Quantum Max Cut on a strip of 6 edge-sharing triangles, with weights

On 8 qubits, hᵢⱼ = (1 − SWAPᵢⱼ)/2 projects on a singlet. Bound the top eigenvalue λ of Σ w hᵢⱼ over the 13 edges:
w = 3 on 2–3, 2–4, 5–7, 6–7
w = 2 on 1–2, 3–4, 3–5, 4–5, 4–6, 5–6, 7–8
w = 1 on 1–3, 6–8

Bounds are rounded outwards (lower ones down, upper ones up). Percentages come from the printed bounds, and the share of λ that the matching achieves is rounded down.

Any state's score bounds λ from below. A maximum cut, {1,3,4,7} | {2,5,6,8}, misses 1–3, 3–4, 5–6, 6–8, and scores 22/2 as a product state. Singlets on the matching 2–4, 3–5, 6–7 leave 1/4 on the other edges, and score 8 + 20/4 = 13.

From above, a star of d edges has Σh ≤ (d+1)/2, so the positive parts of 2⟨h⟩ − 1 form a fractional matching. Its dual, yᵢ + yⱼ ≥ w with y = 2 on {2,7} and 1 on {3,4,5,6} (0 elsewhere), gives λ ≤ (28 + 8)/2 = 18.

Squares of Hermitian operators are nonnegative, and expand by h² = h and {hᵢⱼ, hᵢₖ} = (hᵢⱼ + hᵢₖ − hⱼₖ)/2. Images are under (1 8)(2 7)(3 6)(4 5).
  (9 − 4h₁₂ − 5(h₂₃ + h₂₄))² = 81 − 36h₁₂ − 42.5(h₂₃ + h₂₄) − 10(h₁₃ + h₁₄) − 12.5h₃₄, weight 9, 2 images
  (9 − 5h₂₃ − 4h₃₄ − 6h₃₅)² = 81 − 40h₂₃ − 34h₃₄ − 45h₃₅ − 10h₂₄ − 15h₂₅ − 12h₄₅, weight 3, 2 images
  (9 − 5(h₂₄ + h₄₆) − 3(h₃₄ + h₄₅))² = 81 − 37.5(h₂₄ + h₄₆) − 25.5(h₃₄ + h₄₅) − 7.5(h₂₃ + h₂₅ + h₃₆ + h₅₆) − 12.5h₂₆ − 4.5h₃₅, weight 8, 2 images
  (3 − 2(h₁₂ + h₁₃ + h₂₃))² = 9 − 6(h₁₂ + h₁₃ + h₂₃), weight 25, 2 images
The weighted sum is ≥ 0, with constant 2×9×81 + 2×3×81 + 2×8×81 + 2×25×9 = 3690. Dropping non-edges, each coefficient of −h should reach 238w:
  1–2, 7–8: 9×36 + 25×6 = 474, short by 2 each
  1–3, 6–8: 9×10 + 25×6 = 240
  2–3, 6–7: 9×42.5 + 3×40 + 8×7.5 + 25×6 = 712.5, short by 1.5 each
  2–4, 5–7: 9×42.5 + 3×10 + 8×37.5 = 712.5, short by 1.5 each
  3–4, 5–6: 9×12.5 + 3×34 + 8×25.5 + 8×7.5 = 478.5
  3–5, 4–6: 3×45 + 8×4.5 + 8×37.5 = 471, short by 5 each
  4–5: 2×3×12 + 2×8×25.5 = 480
Since h ≤ 1, λ ≤ (3690 + 20)/238 < 15.5883.

Diagonalization certifies 14.78522 ≤ λ ≤ 14.78523. Measured from the lower end, the stars are 22% off and these squares 5.4%. At level k of a hierarchy, a semidefinite program finds the best sum of squares of degree-k polynomials in Paulis or swaps:
  Pauli level 1 (16 moments): λ ≤ 19.2361, 30% off
  swap level 1 (130 moments): λ ≤ 15.0151, 1.6% off
  Pauli level 2 (130 moments): λ ≤ 14.8266, 0.28% off
  swap level 1 plus products of two edges (326 moments, 0.5 s): λ ≤ 14.78523, <0.001% off

Uncertified ⟨h⟩ at swap level 1 (in brackets, the top eigenstate), for one edge of each symmetry class: 0.65 (0.68) on 1–2, 0.18 (0.11) on 1–3, 0.62 (0.62) on 2–3, 0.61 (0.58) on 2–4, 0.18 (0.16) on 3–4, 0.78 (0.75) on 3–5, 0.43 (0.49) on 4–5. The relaxation puts 7.544 on the 21 pairs within {1…7}, where a total spin ≥ 1/2 allows (7 − 1)(7 + 3)/8 = 7.5. That constraint with its symmetry images gives 15.0026, closing 5% of the gap.

Total spin 4 scores 0. For each lower total spin S, the top eigenvalue, and its bound from swap level 1 with ⟨hS²⟩ = S(S+1)⟨h⟩ imposed:
  S = 3, irrep [7,1], dimension 8 − 1 = 7: x/2 ≈ 6.739, where x⁴ − 30x³ + 298x² − 1092x + 1036 = 0; bound 6.742
  S = 2, irrep [6,2], dimension 28 − 8 = 20: 11.990; bound 12.094
  S = 1, irrep [5,3], dimension 56 − 28 = 28: 14.485; bound 14.694
  S = 0, irrep [4,4], dimension 70 − 56 = 14: 14.785; bound 14.980
Only S = 0 has a bound reaching λ.

By the printed squares alone, the matching achieves 13/15.5883 ≥ 83.3% of λ.